Boundary terms in a cluster bound for the infinite-U Hubbard model on the stub chain at n = 5/6

Spin-½ electrons move on an infinite one-dimensional lattice with sites A, B and C in each cell, and the operators c are projected so that no site is doubly occupied. Each cell's bonds, with the far end's cell offset in brackets, are of two types:
  α (backbone): A–B, B–A(1), with t = 1
  β (stubs): A–C, with t = 2
Coordination numbers are 3 for A, 2 for B, and 1 for C.

  H = −Σ_bonds t T_ij,

with T_ij = Σ_σ (c†_iσ c_jσ + h.c.) and n_i = n_i↑ + n_i↓. There are n = 5/6 electrons per site, or 5/2 per cell, and e is the ground-state energy per site.

Take the cluster A0 B0 C0 A1 B1 C1, with sites numbered 1 to 6 in that order. Sites are named by position, so B1 is site B of cell 1. Which equalities between the means of equivalent operators raise its lower bound on e most, starting from equal weights?

Bounds are rounded outwards (lower ones down, upper ones up). Gaps and percentages come from the printed numbers.

Averaging a ground state over the lattice's symmetries keeps its energy and gives equivalent terms equal means. So if a cluster operator h has the same total coefficient, for each type of term, as one cell of H − μ Σ n_i, then 3e − 2.5μ = ⟨h⟩, which is at least the lowest level λ of h over all sectors of particle number and Sᶻ. Each bound has its own best μ, and a cluster's means refer to a mixture of the lowest states of h with the right density. The cluster has the bonds α 12 24 45, β 13 46. Equal weights give
  h = −(2/3)(T_12 + T_24 + T_45) − (T_13 + T_46) − μ[0.5(n_1 + n_2 + n_3 + n_4 + n_5 + n_6)],
and e ≥ −0.4904 at μ ≈ 2.17. The largest sector has 90 states. Some of the means that should agree are (uncertified)
  T_12 0.328, T_24 0.531, T_45 0.328;
  T_13 0.188, T_46 0.492;
  n_1 0.862, n_4 0.638;
  n_2 0.805, n_5 0.926;
  n_3 0.936, n_6 0.833.

Upper bounds come from trial states. Uncorrelated sites, filled at random, have energy 0. A Fermi sea with one fixed spin direction on each site (a net spin of 0.42 per site) gives e ≤ −0.4490. Matrix-product states of bond dimension 16 and 40 give e ≤ −0.4492 and −0.4494, the last with Sᶻ = 1/2 per cell. A gap is the distance from a lower bound to −0.4494, relative to the energy 0.4494 gained over the uncorrelated sites.

If operators F and G are equivalent in the lattice, a multiple of F − G may be added to h, and the best one forces ⟨F⟩ = ⟨G⟩. We write S_i for the spin at i. For the five types of operator whose means disagree most, among simple ones on up to three orbitals, imposing just the most violated relation gives
  n_1 n_3 − n_4 n_6, with mean 0.327: e ≥ −0.4849;
  n_1 n_2 n_3 − n_2 n_4 n_6, with mean 0.327: e ≥ −0.4849;
  n_5 T_46 − n_2 T_13, with mean 0.304: e ≥ −0.4855;
  n_1 T_46 − n_4 T_13, with mean 0.304: e ≥ −0.4855;
  T_46 − T_13, with mean 0.304: e ≥ −0.4855.
Each step below makes such trials and keeps the best, reoptimizing all coefficients. An arrow is a translation, and ~ another symmetry.
step | F | G | their sites | ⟨F⟩, ⟨G⟩ before | both after | lower bound | its rise as a share of the starting gap
1 | n_1 n_3 | n_4 n_6 | A0 C0 → A1 C1 | 0.798, 0.471 | 0.632 | −0.4849 | 13%
2 | n_5 n_6 | n_2 n_3 | B1 C1 → B0 C0 | 0.837, 0.661 | 0.753 | −0.4726 | 30%
3 | T_12 | T_45 | A0 B0 → A1 B1 | 0.378, 0.317 | 0.354 | −0.4715 | 2.7%
4 | S_1·S_6 | S_3·S_4 | A0 C1 ~ C0 A1 | 0.016, −0.035 | −0.009 | −0.4715 | 0%
5 | n_1 T_23 | n_4 T_56 | A0 B0 C0 → A1 B1 C1 | −0.055, −0.123 | −0.112 | −0.4715 | 0%

Steps 1, 2, 4 and 5 bring in operators that h did not contain. Rounded to three decimals, which removes steps 4 and 5, the final certificate, at μ = 2.394, adds to h
  0.314(n_1 n_3 − n_4 n_6) + 0.314(n_5 n_6 − n_2 n_3) + 0.111(T_12 − T_45).
With 0, 1, 2, … electrons the lowest levels are about 0.00, −2.68, −4.97, −6.43, −7.397, −7.399, −7.18. The proved minimum gives e ≥ [−7.3993 + 2.394 × 2.5]/3 ≥ −0.4715.

Optimizing the weights of H's terms imposes 6 relations and gives −0.4715. Whole families, with S_ij = ½ c†_i σ c_j + h.c. (σ being the Pauli matrices), add next to nothing to that. The trials were of T_ij, n_i n_j, S_i·S_j, n_k T_ij, S_k·S_ij, n_k n_i n_j and n_k S_i·S_j, alone and in combination.

The gap 0.0221 of the best bound splits among the terms of H by the difference of their uncertified means:
term | coefficient per site | mean in the bound | in the best trial state | part of the gap
T_ij on α bonds | −2/3 | 0.3536 | 0.3029 | 0.034
T_ij on β bonds | −2/3 | 0.3536 | 0.3713 | −0.012

Result: −0.4715 ≤ e ≤ −0.4494, a gap of 4.9%. The lower bound comes from step 5, as worked above.